Raising a lower bound with many small moment matrices: 6 electrons in 5 orbitals of ethylene beside the allyl anion, 2.90 Å apart

Ethylene beside the allyl anion, stacked in parallel 2.90 Å apart (atoms 1 to 6 are the first one's). Bond lengths in Å: C1–C2 1.32; C8–C9 1.37. We keep 6 electrons in 5 localized RHF/6-31G orbitals, and freeze the other 34. Filled in the mean field: 1 = σ(C1–C2), 2 = π(C1–C2), 3 = πx(C8–C9). Empty: 4 = π*(C1–C2), 5 = σ*(C1–C2).

Let a_p and b_p remove an up and a down electron from orbital p, and E_pq = a_p†a_q + b_p†b_q. Then H = Σ h_pq E_pq + ½ Σ (pq|rs) (E_pq E_rs − δ_qr E_ps) is defined by these rounded integrals, with h_pq = h_qp and (pq|rs) = (qp|rs) = (rs|pq). Any others are set to zero. That can drop small repulsion integrals. With that and the rounding, this H is only a model of the active space. Energies are in millihartree.
h11 = −2796, h22 = −1980, h33 = −1265, h44 = −1697, h55 = −1452, h12 = 41, h14 = 4, h15 = −14, h23 = 32, h24 = −29, h25 = 3, h34 = 92, h35 = −2, h45 = 18
(11|11) = 761, (11|22) = 516, (11|33) = 181, (11|44) = 508, (11|55) = 679, (22|22) = 454, (22|33) = 183, (22|44) = 456, (22|55) = 497, (33|33) = 450, (33|44) = 192, (33|55) = 179, (44|44) = 479, (44|55) = 511, (55|55) = 658
(12|12) = 64, (14|14) = 24, (15|15) = 143, (23|23) = 3, (24|24) = 136, (25|25) = 27, (34|34) = 12, (45|45) = 40
(11|12) = −5, (11|13) = −5, (11|23) = 2, (11|34) = −41, (11|45) = −2, (22|12) = −2, (22|34) = −36, (33|12) = −18, (33|14) = −2, (33|15) = 7, (33|23) = −3, (33|24) = 14, (33|34) = 40, (33|35) = 3, (33|45) = −9, (44|12) = −5, (44|13) = −2, (44|34) = −36, (44|45) = −3, (55|12) = −4, (55|13) = −4, (55|23) = 2, (55|34) = −41
(12|23) = 2, (12|35) = −5, (12|45) = 46, (13|14) = −2, (13|25) = −3, (14|25) = 25, (15|23) = −13, (15|24) = 106, (15|34) = 3, (15|35) = −2, (23|24) = −18, (24|34) = 4, (35|45) = −4

E₀ is the lowest energy of this finite-basis H for 6 electrons with total spin 0. ⟨H⟩ is linear in the moments γ_pq = ⟨E_pq⟩ and Γ(pq|rs) = ⟨E_pq E_rs⟩ − δ_qr γ_ps, the spin-free one- and two-electron reduced density matrices (RDMs). As H is real, we can take the state to be real, with γ_pq = γ_qp and Γ(pq|rs) = Γ(rs|pq) = Γ(qp|sr). Minimizing ⟨H⟩ over all values of the moments that meet a chosen set of necessary conditions is a semidefinite program, and gives a lower bound (the variational 2-RDM method, or bootstrap).

Our operators are the excitations E_pq, the triplet excitations M_pq = √6 b_p†a_q, the singlet pairs S_pq = b_q a_p + b_p a_q, the triplet pairs T_pq = √6 a_q a_p, the hole pairs S† and T†, and c_p = √2 a_p and c†. The square roots only clear fractions. Averaging a state over all directions of its spin leaves γ and Γ unchanged, so we always do so, for trial states too. Then γ and Γ determine the averages of our operators' products, through ⟨a_p†a_q⟩ = γ_pq/2, ⟨a_p†b_r†b_s a_q⟩ = [2Γ(pq|rs) + Γ(ps|rq)]/6 and ⟨a_p†a_r†a_s a_q⟩ = [Γ(pq|rs) − Γ(ps|rq)]/6, and the same with a and b exchanged.

The N-representability conditions that we impose are:
- Sum rules, two for the number of electrons and one for the total spin: Σ γ_pp = 6, Σ_r Γ(pq|rr) = 5γ_pq and Σ_r Γ(pr|rq) = −γ_pq.
- The square O†O has ⟨O†O⟩ ≥ 0 for every real combination O of the operators in a chosen basis, so that their moment matrix ⟨A†B⟩ is positive semidefinite. It has a block for each type of operator, and the constant 1 counts as type E. Complete blocks give the P (S, T), Q (S†, T†) and G (E, M) conditions.

For a cubic operator O, the three-body terms cancel in the anticommutator {O†, O} = O†O + OO†, which we take as its square. So ⟨{O†, O}⟩ ≥ 0 is one more condition on the same moments (Erdahl). Cubic operators in the basis get blocks of their own, with entries ⟨{A†, B}⟩. The blocks Ec and Ma hold the products E_pq c_r (spin 1/2) and M_pq a_r (spin 3/2), and if complete they give the T2 condition. Sc and Ta hold S_pq c_r (spin 1/2) and T_pq a_r (spin 3/2), and give T1. Not all are independent, as S_pq c_r + S_qr c_p + S_rp c_q = 0.

This H is small enough to diagonalize, so we do that first. To make a trial state, we take the main kets of the exact lowest state, and optimize and round their amplitudes. This trial state, which we don't normalize, gives an upper bound. In its kets, pq creates the singlet pair a_p†b_q† + a_q†b_p†, and pp creates a_p†b_p†.
ψ = 1000|11 22 33⟩ − 181|11 33 44⟩ − 51|22 33 55⟩ − 28|15 24 33⟩ + 23|12 33 45⟩ + 15|33 44 55⟩ + 13|11 22 34⟩ − 13|11 33 55⟩ + 12|11 23 44⟩ − 11|22 33 44⟩ − 8|11 22 44⟩ + 3|11 24 33⟩ − 3|11 25 33⟩ − 2|15 22 34⟩ − |13 22 55⟩ + |13 25 44⟩ − |23 44 55⟩
Its energy is U ≈ −7080.513, and its correlation energy, counted from its first ket, is 50. The orbitals hold 1.99, 1.93, 2.00, 0.07 and 0.01 electrons. By the gap we mean U minus the lower bound, and by a gain or loss a rise or fall of the lower bound. We also use E₀ to judge our progress and decide when to stop.

We start with every linear and quadratic operator in the basis. The bound is then −7081.539.

Small matrices are cheaper than large ones, so instead of enlarging that basis we now choose small sets of operators of one type, and require each set's own moment matrix to be positive semidefinite. Sets may overlap. A step can start a new set, extend one, or merge two, and its cost is the number of new entries below the diagonal. At each step we look for moves that would rule out the current minimizer, and shortlist them by cheap estimates that use ψ. We try each candidate by solving again, and keep the one that gains most for its cost. Those that we show or work through are picked afterwards: the best of each sort of move, and a random sample of the others. Choices are made before rounding, and ties or very near ties are broken arbitrarily. Gains, losses and computed bounds follow from the rounded gaps, so a very small gain or loss shows as zero. Moments, matrix entries, weights and other diagnostics are each rounded from unrounded values, so they can disagree in the last digits, or show as zero when small. Numbers are computed in floating point unless they are called proved. Proved bounds are rounded outwards, and the windows between them come from the printed numbers, as do percentages. By the minimizer we mean the optimal moments, taken near their analytic centre if they aren't unique.

Step 1, showing only what we keep:
step | gap | choice | cost | gain
1 | 1.026 | start {M21a2, M51a5} | 1 | 0.076

The dual solution is a certificate: it writes ⟨H⟩ as the bound plus nonnegative terms, such as weighted squares. A term's slack is its value in ψ, so the slacks add up to the gap and show where the bound, or ψ, falls short. In a tight certificate, an operator's square can therefore have a large weight only if the operator nearly annihilates ψ. A certificate's split into squares isn't unique, so squares that we quote in different places can come from different splits.

Step 2. The gap is 0.950. We try 19 candidates, and show 6.
Terms with most slack, taking at most one from each block: the square of E15 + 0.87 E24 + 0.24 E42 − 0.23 E32 + … with weight 217 has 0.31; the square of T15† + 0.9 T24† − 0.03 T23† + … with weight 83 has 0.11.
The minimizer has Γ(11|44) = 0.142 (0.135 in ψ) and Γ(44|44) = 0.069 (0.064 in ψ). For A = M12a4 and B = M44a5,
⟨{A†, A}⟩ = 3γ11 − 2Γ(11|22) − 2Γ(11|44) − Γ(12|21) − Γ(14|41) + Γ(22|44) − Γ(24|42) = 0.0009
⟨{A†, B}⟩ = Γ(12|54) + 2Γ(14|52) = −0.0051, ⟨{B†, B}⟩ = 3γ44 − 3Γ(44|44) − Γ(44|55) − 2Γ(45|54) = 0.007
So O = A + 0.6B has ⟨{O†, O}⟩ = −0.0027, against 0.00075 in ψ.
candidate | a violated O | ⟨{O†, O}⟩ | in ψ | cost | gain
start {M11a2, M41a5} | M41a5 − 0.5 M11a2 | −0.0021 | 0.00014 | 1 | 0.053
start {M11a5, M22a5} | M11a5 + 0.4 M22a5 | −0.0010 | 0.00024 | 1 | 0.044
start {M12a4, M44a5} | M12a4 + 0.6 M44a5 | −0.0027 | 0.00075 | 1 | 0.051
start {M21a5, M22a4} | M21a5 + 0.3 M22a4 | −0.0015 | 0.00039 | 1 | 0.067
start {S11c5, S14c2} | S14c2 + 0.7 S11c5 | −0.0025 | 0.0021 | 1 | 0.042
start {S24c5, S55c1} | S55c1 − 0.4 S24c5 | −0.0040 | 0.00026 | 1 | 0.250
We start {S24c5, S55c1}.

Step 3. The gap is 0.700. We try 21 candidates, and show 6.
For A = M51a5, B = M21a2 and C = M31a3,
⟨{A†, A}⟩ = 3γ55 − Γ(11|55) − 2Γ(15|51) − 3Γ(55|55) = 0.0056
⟨{A†, B}⟩ = −Γ(22|55) − 2Γ(25|52) = 0.00716, ⟨{B†, B}⟩ = 3γ22 − Γ(11|22) − 2Γ(12|21) − 3Γ(22|22) = 0.0092
⟨{A†, C}⟩ = −Γ(33|55) − 2Γ(35|53) = 0.0002, ⟨{B†, C}⟩ = −Γ(22|33) − 2Γ(23|32) = −0.0014, ⟨{C†, C}⟩ = 3γ33 − Γ(11|33) − 2Γ(13|31) − 3Γ(33|33) = 0.0021
So O = A − 0.8B − 0.5C has ⟨{O†, O}⟩ = −0.00076, against 0.00057 in ψ.
candidate | a violated O | ⟨{O†, O}⟩ | in ψ | cost | gain
add M31a3 to {M21a2, M51a5} | M51a5 − 0.8 M21a2 − 0.5 M31a3 | −0.00076 | 0.00057 | 2 | 0.035
add M43a5 to {M21a2, M51a5} | M51a5 − 0.8 M21a2 − 0.1 M43a5 | −0.00026 | 0.00067 | 2 | 0.016
add M51a2 to {M21a2, M51a5} | M51a5 − 0.8 M21a2 + 0.02 M51a2 | −0.0031 | 0.0018 | 2 | 0.067
start {M11a5, M12a4, M21a4} | M11a5 + 0.8 M12a4 − 0.1 M21a4 | −0.0013 | 0.00049 | 3 | 0.026
start {S22c1, S25c1} | S25c1 + 0.01 S22c1 | −0.00072 | 0.00051 | 1 | 0.013
start {S25c4, S55c4} | S25c4 − 0.01 S55c4 | −0.0013 | 0.00052 | 1 | 0.041
We start {S25c4, S55c4}.

Step 4. The gap is 0.659. We try 21 candidates, and show 5.
Terms with most slack: the square of E15 + 0.69 E24 − 0.22 E32 + 0.2 E42 + … with weight 254 has 0.24; the square of T15† + 0.83 T24† + … with weight 44 has 0.06.
candidate | a violated O | ⟨{O†, O}⟩ | in ψ | cost | gain
add M21a3 to {M21a2, M51a5} | M51a5 − 0.8 M21a2 − 0.06 M21a3 | −0.00072 | 0.00027 | 2 | 0.030
start {M11a2, M42a4} | M42a4 + 0.8 M11a2 | −0.0013 | 0.0011 | 1 | 0.003
start {M11a4, M21a5} | M21a5 − 0.2 M11a4 | −0.00071 | 0.000051 | 1 | 0.045
start {M21a5, M51a2} | M21a5 − 0.01 M51a2 | −0.00064 | 0.00073 | 1 | 0.013
start {M24a5, M41a4, M42a5} | M41a4 + 0.9 M42a5 − 0.12 M24a5 | −0.0021 | 0.0022 | 3 | 0.036
We start {M11a4, M21a5}.

Step 5. The gap is 0.614. We try 19 candidates, and show 6.
Slack in each block or other part of the certificate, leaving out any that rounds to zero: E 0.40, M 0.04, S 0.01, S† 0.07, T† 0.04, Ma 0.03, Sc 0.02.
The minimizer has Γ(12|12) = 0.0025 (0.0051 in ψ; coefficient 64 in ⟨H⟩, counting every term with this moment). For A = M21a5, B = M11a4 and C = M12a5,
⟨{A†, A}⟩ = 3γ22 − 2Γ(11|22) + Γ(11|55) − Γ(12|21) − Γ(15|51) − 2Γ(22|55) − Γ(25|52) = 0.0013
⟨{A†, B}⟩ = −2Γ(12|54) − Γ(14|52) = 0.0061, ⟨{B†, B}⟩ = 3γ11 − 3Γ(11|11) − Γ(11|44) − 2Γ(14|41) = 0.0295
⟨{A†, C}⟩ = −3Γ(12|12) = −0.0074, ⟨{B†, C}⟩ = Γ(12|45) − Γ(15|42) = −0.071, ⟨{C†, C}⟩ = 3γ11 − 2Γ(11|22) − 2Γ(11|55) − Γ(12|21) − Γ(15|51) + Γ(22|55) − Γ(25|52) = 0.210
So O = A − 0.5B − 0.14C has ⟨{O†, O}⟩ = −0.0012, against 0.00085 in ψ.
candidate | a violated O | ⟨{O†, O}⟩ | in ψ | cost | gain
add M12a5 to {M11a4, M21a5} | M21a5 − 0.5 M11a4 − 0.14 M12a5 | −0.0012 | 0.00085 | 2 | 0.040
add S22c1 to {S25c4, S55c4} | S25c4 − 0.005 S22c1 − 0.005 S55c4 | −0.00017 | 0.00018 | 2 | 0.015
start {S11c5, S12c4} | S11c5 + 0.3 S12c4 | −0.00052 | 0.00023 | 1 | 0.002
start {S11c5, S12c4, S22c5} | S11c5 + 0.6 S12c4 + 0.1 S22c5 | −0.0019 | 0.0011 | 3 | 0.014
start {S22c1, S44c1, S45c2} | S45c2 + 0.7 S44c1 + 0.09 S22c1 | −0.0015 | 0.0014 | 3 | 0.026
start {S22c5, S24c1, S44c5} | S24c1 − 0.8 S22c5 − 0.1 S44c5 | −0.0024 | 0.0015 | 3 | 0.062
We start {S22c5, S24c1, S44c5}.

Step 6. The gap is 0.552. We try 23 candidates, and show 7.
candidate | a violated O | ⟨{O†, O}⟩ | in ψ | cost | gain
add M21a3 to {M21a2, M51a5} | M51a5 − 0.8 M21a2 − 0.06 M21a3 | −0.00072 | 0.00027 | 2 | 0.030
add M21a4 to {M21a2, M51a5} | M51a5 − 0.7 M21a2 − 0.05 M21a4 | −0.00039 | 0.0010 | 2 | 0.012
add M43a5 to {M21a2, M51a5} | M51a5 − 0.7 M21a2 − 0.1 M43a5 | −0.00034 | 0.00065 | 2 | 0.014
add S25c4 to {S24c5, S55c1} | S25c4 − S55c1 + 0.3 S24c5 | −0.00082 | 0.00021 | 2 | 0.012
add S22c1 to {S25c4, S55c4} | S25c4 − 0.006 S55c4 − 0.004 S22c1 | −0.00013 | 0.00018 | 2 | 0.012
add S44c1 to {S25c4, S55c4} | S25c4 + 0.02 S44c1 − 0.006 S55c4 | −0.00016 | 0.00014 | 2 | 0.015
start {S45c2, S55c1} | S55c1 + 0.3 S45c2 | −0.00028 | 0.000041 | 1 | 0.012
We add M21a3 to {M21a2, M51a5}.

Step 7. The gap is 0.522. We try 20 candidates, and show 7.
candidate | a violated O | ⟨{O†, O}⟩ | in ψ | cost | gain
add M12a5 to {M11a4, M21a5} | M21a5 − 0.4 M11a4 − 0.1 M12a5 | −0.00056 | 0.00047 | 2 | 0.017
add M11a4 to {M21a2, M21a3, M51a5} | M51a5 − 0.8 M21a2 + 0.1 M11a4 − 0.06 M21a3 | −0.00054 | 0.00026 | 3 | 0.025
add M41a2 to {M21a2, M21a3, M51a5} | M51a5 − 0.8 M21a2 − 0.06 M21a3 − 0.01 M41a2 | −0.00056 | 0.00057 | 3 | 0.020
add M51a2 to {M21a2, M21a3, M51a5} | M51a5 − 0.8 M21a2 − 0.06 M21a3 + 0.01 M51a2 | −0.0010 | 0.00023 | 3 | 0.047
add S45c2 to {S24c5, S55c1} | S55c1 + 0.3 S45c2 | −0.00032 | 0.000041 | 2 | 0.012
add S22c5 to {S25c4, S55c4} | S25c4 + 0.03 S22c5 − 0.01 S55c4 | −0.00028 | 0.00064 | 2 | 0.015
start {S45c2, S55c1} | S55c1 + 0.3 S45c2 | −0.00032 | 0.000041 | 1 | 0.012
We add M51a2 to {M21a2, M21a3, M51a5}.

Step 8. The gap is 0.475. We try 18 candidates, and show 9.
Terms with most slack: the square of E15 + 0.37 E24 + 0.14 E42 − 0.14 E32 + … with weight 504 has 0.19; the square of S12† − 0.09 S34† + 0.08 S45† − 0.06 S33† + … with weight 278 has 0.05; the square of S24c1 − 0.84 S22c5 − 0.11 S44c5 with weight 34 has 0.045.
For A = M21a5, B = M22a4, C = M12a5 and D = M23a4,
⟨{A†, A}⟩ = 3γ22 − 2Γ(11|22) + Γ(11|55) − Γ(12|21) − Γ(15|51) − 2Γ(22|55) − Γ(25|52) = 0.0014
⟨{A†, B}⟩ = Γ(12|54) − Γ(14|52) = −0.00346, ⟨{B†, B}⟩ = 3γ22 − 3Γ(22|22) − Γ(22|44) − 2Γ(24|42) = 0.0069
⟨{A†, C}⟩ = −3Γ(12|12) = −0.0108, ⟨{B†, C}⟩ = −2Γ(12|45) − Γ(15|42) = 0.0310, ⟨{C†, C}⟩ = 3γ11 − 2Γ(11|22) − 2Γ(11|55) − Γ(12|21) − Γ(15|51) + Γ(22|55) − Γ(25|52) = 0.21
⟨{A†, D}⟩ = Γ(13|54) − Γ(14|53) = −0.0001, ⟨{B†, D}⟩ = −3Γ(22|23) + Γ(23|44) − Γ(24|43) = −0.0148, ⟨{C†, D}⟩ = 0, ⟨{D†, D}⟩ = 3γ22 − 2Γ(22|33) − 2Γ(22|44) − Γ(23|32) − Γ(24|42) + Γ(33|44) − Γ(34|43) = 0.20
So O = A + 0.9B − 0.1C + 0.1D has ⟨{O†, O}⟩ = −0.0012, against 0.00084 in ψ.
candidate | a violated O | ⟨{O†, O}⟩ | in ψ | cost | gain
merge {S24c5, S55c1} and {S25c4, S55c4} | S25c4 − S55c1 + 0.3 S24c5 − 0.001 S55c4 | −0.0014 | 0.00018 | 4 | 0.022
add M22a4 to {M11a4, M21a5} | M21a5 + 0.5 M22a4 | −0.00035 | 0.00024 | 2 | 0.022
add M54a5 to {M11a4, M21a5} | M21a5 + 0.7 M54a5 − 0.6 M11a4 | −0.00079 | 0.000061 | 2 | 0.026
add M41a2 to {M21a2, M21a3, M51a2, M51a5} | M51a5 − 0.8 M21a2 − 0.06 M21a3 − 0.01 M41a2 | −0.00035 | 0.00057 | 4 | 0.025
start {M11a5, M12a4, M21a4} | M12a4 + 0.9 M11a5 − 0.1 M21a4 | −0.0014 | 0.00055 | 3 | 0.024
start {M12a5, M21a5, M22a4, M23a4} | M21a5 + 0.9 M22a4 − 0.1 M12a5 + 0.1 M23a4 | −0.0012 | 0.00084 | 6 | 0.037
start {M21a5, M22a4} | M21a5 + 0.5 M22a4 | −0.00035 | 0.00024 | 1 | 0.009
start {M21a5, M22a4, M23a4} | M21a5 + 0.6 M22a4 + 0.04 M23a4 | −0.00070 | 0.000076 | 3 | 0.024
start {S45c2, S55c1} | S55c1 + 0.3 S45c2 | −0.00044 | 0.000041 | 1 | 0.022
We start {S45c2, S55c1}.

Step 9. The gap is 0.453. We try 20 candidates, and show 5.
Slack by part: E 0.257, M 0.033, S 0.011, S† 0.090, T† 0.003, Ma 0.012, Sc 0.047.
candidate | a violated O | ⟨{O†, O}⟩ | in ψ | cost | gain
merge {S24c5, S55c1} and {S45c2, S55c1} | S55c1 + 0.9 S45c2 + 0.56 S24c5 | −0.00044 | 0.000091 | 1 | 0.000
add M41a2 to {M21a2, M21a3, M51a2, M51a5} | M51a5 − 0.8 M21a2 − 0.06 M21a3 − 0.01 M41a2 | −0.00038 | 0.00057 | 4 | 0.026
add S24c5 to {S22c5, S24c1, S44c5} | S24c1 − 0.8 S22c5 + 0.2 S24c5 − 0.1 S44c5 | −0.0012 | 0.0020 | 3 | 0.017
add S44c1 to {S22c5, S24c1, S44c5} | S24c1 − 0.8 S22c5 + 0.1 S44c1 − 0.1 S44c5 | −0.0017 | 0.0032 | 3 | 0.034
start {M11a4, M12a5, M21a5, M22a4} | M21a5 − 0.3 M11a4 + 0.3 M22a4 − 0.1 M12a5 | −0.00089 | 0.00046 | 6 | 0.022
We add S44c1 to {S22c5, S24c1, S44c5}.

Step 10. The gap is 0.419. We try 20 candidates, and show 5.
candidate | a violated O | ⟨{O†, O}⟩ | in ψ | cost | gain
add M41a2 to {M21a2, M21a3, M51a2, M51a5} | M51a5 − 0.8 M21a2 − 0.06 M21a3 + 0.006 M51a2 − 0.004 M41a2 | −0.000086 | 0.000090 | 4 | 0.005
add S14c3 to {S22c5, S24c1, S44c1, S44c5} | S24c1 − 0.8 S22c5 − 0.104 S44c5 − 0.04 S14c3 + 0.03 S44c1 | −0.00023 | 0.0012 | 4 | 0.009
add S23c1 to {S22c5, S24c1, S44c1, S44c5} | S24c1 − 0.77 S22c5 − 0.1 S44c5 − 0.02 S23c1 | −0.00076 | 0.00088 | 4 | 0.034
add S33c5 to {S22c5, S24c1, S44c1, S44c5} | S24c1 − 0.79 S22c5 − 0.103 S44c5 + 0.05 S33c5 + 0.03 S44c1 | −0.00014 | 0.0011 | 4 | 0.006
start {S14c5, S15c4} | S14c5 + 0.1 S15c4 | −0.000095 | 0.000045 | 1 | 0.000
We add S23c1 to {S22c5, S24c1, S44c1, S44c5}.

Step 11. The gap is 0.385. We try 24 candidates, and show 7.
candidate | a violated O | ⟨{O†, O}⟩ | in ψ | cost | gain
add M51a2 to {M11a4, M21a5} | M21a5 − 0.1 M11a4 − 0.01 M51a2 | −0.00027 | 0.00022 | 2 | 0.012
add S22c1 to {S45c2, S55c1} | S55c1 + 0.2 S45c2 + 0.01 S22c1 | −0.00030 | 0.00025 | 2 | 0.009
add S55c2 to {S45c2, S55c1} | S55c1 + 0.33 S45c2 + 0.02 S55c2 | −0.000071 | 0.00014 | 2 | 0.003
add S14c3 to {S22c5, S23c1, S24c1, S44c1, S44c5} | S24c1 − 0.78 S22c5 − 0.1 S44c5 − 0.05 S14c3 + 0.03 S44c1 − 0.01 S23c1 | −0.00023 | 0.00069 | 5 | 0.010
add S23c5 to {S22c5, S23c1, S24c1, S44c1, S44c5} | S24c1 − 0.77 S22c5 − 0.1 S44c5 + 0.08 S23c5 + 0.03 S44c1 − 0.012 S23c1 | −0.000091 | 0.00066 | 5 | 0.004
start {S25c4, S44c1, S45c2, S55c1} | S55c1 − 0.5 S25c4 + 0.1 S45c2 − 0.07 S44c1 | −0.00044 | 0.00027 | 6 | 0.006
start {S25c4, S44c1, S55c1} | S55c1 − 0.5 S25c4 − 0.1 S44c1 | −0.00038 | 0.00056 | 3 | 0.001
We add M51a2 to {M11a4, M21a5}.

Step 12. The gap is 0.373. We try 24 candidates, and show 6.
candidate | a violated O | ⟨{O†, O}⟩ | in ψ | cost | gain
merge {S25c4, S55c4} and {S22c5, S23c1, S24c1, S44c1, S44c5} | S25c4 + 0.9 S24c1 − 0.72 S22c5 − 0.1 S44c5 + 0.04 S44c1 − 0.01 S23c1 | −0.00085 | 0.00079 | 10 | 0.001
add M32a5 to {M21a2, M21a3, M51a2, M51a5} | M51a5 − 0.8 M21a2 − 0.06 M21a3 + 0.02 M32a5 + 0.006 M51a2 | −0.000067 | 0.00011 | 4 | 0.003
add M44a5 to {M11a4, M21a5, M51a2} | M21a5 − 0.23 M11a4 − 0.1 M44a5 | −0.000060 | 0.00012 | 3 | 0.002
add S25c1 to {S24c5, S55c1} | S55c1 + 0.4 S25c1 − 0.3 S24c5 | −0.000085 | 0.000093 | 2 | 0.000
add S34c1 to {S22c5, S23c1, S24c1, S44c1, S44c5} | S24c1 − 0.78 S22c5 − 0.1 S44c5 + 0.07 S34c1 − 0.01 S23c1 | −0.00039 | 0.00052 | 5 | 0.023
start {M22a4, M41a5, M52a5, M54a5} | M41a5 − 0.3 M22a4 − 0.3 M54a5 − 0.2 M52a5 | −0.00028 | 0.00024 | 6 | 0.000
We add S34c1 to {S22c5, S23c1, S24c1, S44c1, S44c5}.

Step 13. The gap is 0.350. We try 24 candidates, and show 7.
Terms with most slack: the square of E15 + 0.29 E24 + 0.13 E42 + 0.07 E51 + … with weight 597 has 0.17; the square of S12† + 0.1 S35† + 0.08 S45† − 0.04 S33† + … with weight 302 has 0.06.
candidate | a violated O | ⟨{O†, O}⟩ | in ψ | cost | gain
merge {M21a2, M21a3, M51a2, M51a5} and {M11a4, M21a5, M51a2} | M21a5 − 0.8 M51a5 + 0.6 M21a2 − 0.3 M11a4 + 0.04 M21a3 | −0.00035 | 0.00021 | 6 | 0.000
add M21a4 to {M21a2, M21a3, M51a2, M51a5} | M51a5 − 0.8 M21a2 − 0.05 M21a3 − 0.02 M21a4 + 0.006 M51a2 | −0.000056 | 0.000077 | 4 | 0.003
add M32a5 to {M21a2, M21a3, M51a2, M51a5} | M51a5 − 0.8 M21a2 − 0.05 M21a3 + 0.02 M32a5 + 0.006 M51a2 | −0.000061 | 0.00010 | 4 | 0.003
add M41a2 to {M11a4, M21a5, M51a2} | (no short one found with round coefficients and a sizeable violation) | – | – | 3 | 0.002
add S55c2 to {S45c2, S55c1} | S55c1 + 0.33 S45c2 + 0.02 S55c2 | −0.000084 | 0.00014 | 2 | 0.003
start {M11a2, M11a4, M41a5, M54a5} | M41a5 − 0.8 M54a5 − 0.4 M11a2 + 0.4 M11a4 | −0.00058 | 0.00018 | 6 | 0.000
start {M21a4, M41a5, M52a5} | M41a5 − 0.2 M52a5 + 0.02 M21a4 | −0.00012 | 0.000070 | 3 | 0.000
We add S55c2 to {S45c2, S55c1}.

Steps 14 to 22, showing only what we keep:
step | gap | choice | cost | gain
14 | 0.347 | add M41a2 to {M21a2, M21a3, M51a2, M51a5} | 4 | 0.006
15 | 0.341 | add S23c5 to {S22c5, S23c1, S24c1, S34c1, S44c1, S44c5} | 6 | 0.006
16 | 0.335 | add M32a5 to {M21a2, M21a3, M41a2, M51a2, M51a5} | 5 | 0.003
17 | 0.332 | add S33c5 to {S22c5, S23c1, S23c5, S24c1, S34c1, S44c1, S44c5} | 7 | 0.006
18 | 0.326 | add M22a5 to {M11a4, M21a5, M51a2} | 3 | 0.001
19 | 0.325 | add S22c1 to {S45c2, S55c1, S55c2} | 3 | 0.002
20 | 0.323 | add S12c4 to {S22c5, S23c1, S23c5, S24c1, S33c5, S34c1, S44c1, S44c5} | 8 | 0.001
21 | 0.322 | add M12a5 to {M11a4, M21a5, M22a5, M51a2} | 4 | 0.002
22 | 0.320 | add S12c3 to {S12c4, S22c5, S23c1, S23c5, S24c1, S33c5, S34c1, S44c1, S44c5} | 9 | 0.002

We stop here to keep the program small. We end with 6 sets and 78 entries, for which the bound is −7080.831 and the gap is 0.318:
set | loss if removed
M21a2, M21a3, M32a5, M41a2, M51a2, M51a5 | 0.140
M11a4, M12a5, M21a5, M22a5, M51a2 | 0.037
S24c5, S55c1 | 0.002
S25c4, S55c4 | 0.000
S22c1, S45c2, S55c1, S55c2 | 0.011
S12c3, S12c4, S22c5, S23c1, S23c5, S24c1, S33c5, S34c1, S44c1, S44c5 | 0.135
Merging all the sets of each type would take 181 entries and leave a gap of 0.310.

Completing every cubic block would leave a gap of 0.022.

The sum-of-squares certificate for the conditions that we chose, rounded to rational numbers and verified in exact arithmetic, proves E₀ ≥ −7080.831. These are some of its main squares:
weight | operator | slack
611 | E15 + 0.28 E24 + 0.13 E42 + 0.07 E51 + … | 0.171
318 | S12† + 0.08 S45† + 0.07 S35† + … | 0.060
61 | S22† + 0.44 S11† + 0.19 S44† − 0.06 S35† + … | 0.008
146 | M21a5 − 0.09 M11a4 + 0.03 M12a5 + … | 0.001
87 | M51a5 − 0.78 M21a2 − 0.05 M21a3 + … | 0.005
38 | S22c5 − 0.93 S24c1 + 0.38 S12c4 + 0.13 S44c5 + … | 0.012
To see why S22† and S44† go together, note that S22†|11 33 44⟩ = S44†|11 22 33⟩. These kets have amplitudes −181 and 1000 in ψ, so they cancel in S22† + 0.18 S44†. Its square averages to 0.0008 in ψ, against 0.13 for S22† alone.
Since M21a5 takes an electron from the nearly empty σ*(C1–C2), and its adjoint puts an electron into the nearly full σ(C1–C2), both nearly annihilate ψ, and its square averages to only 0.0017 there.
Note that (S22c5)†|11 33 44⟩ = (S44c5)†|11 22 33⟩. These kets have amplitudes −181 and 1000 in ψ, so they cancel in the adjoint of S22c5 + 0.18 S44c5. Its square averages to 0.018 in ψ, against 0.27 for S22c5 alone.

With the trial state, we have proved −7080.831 ≤ E₀ ≤ −7080.512, a window of 0.319, or 0.64% of ψ's correlation energy. Our earlier diagonalization gave E₀ ≈ −7080.533, so the lower bound is off by 0.298 and the upper by 0.021.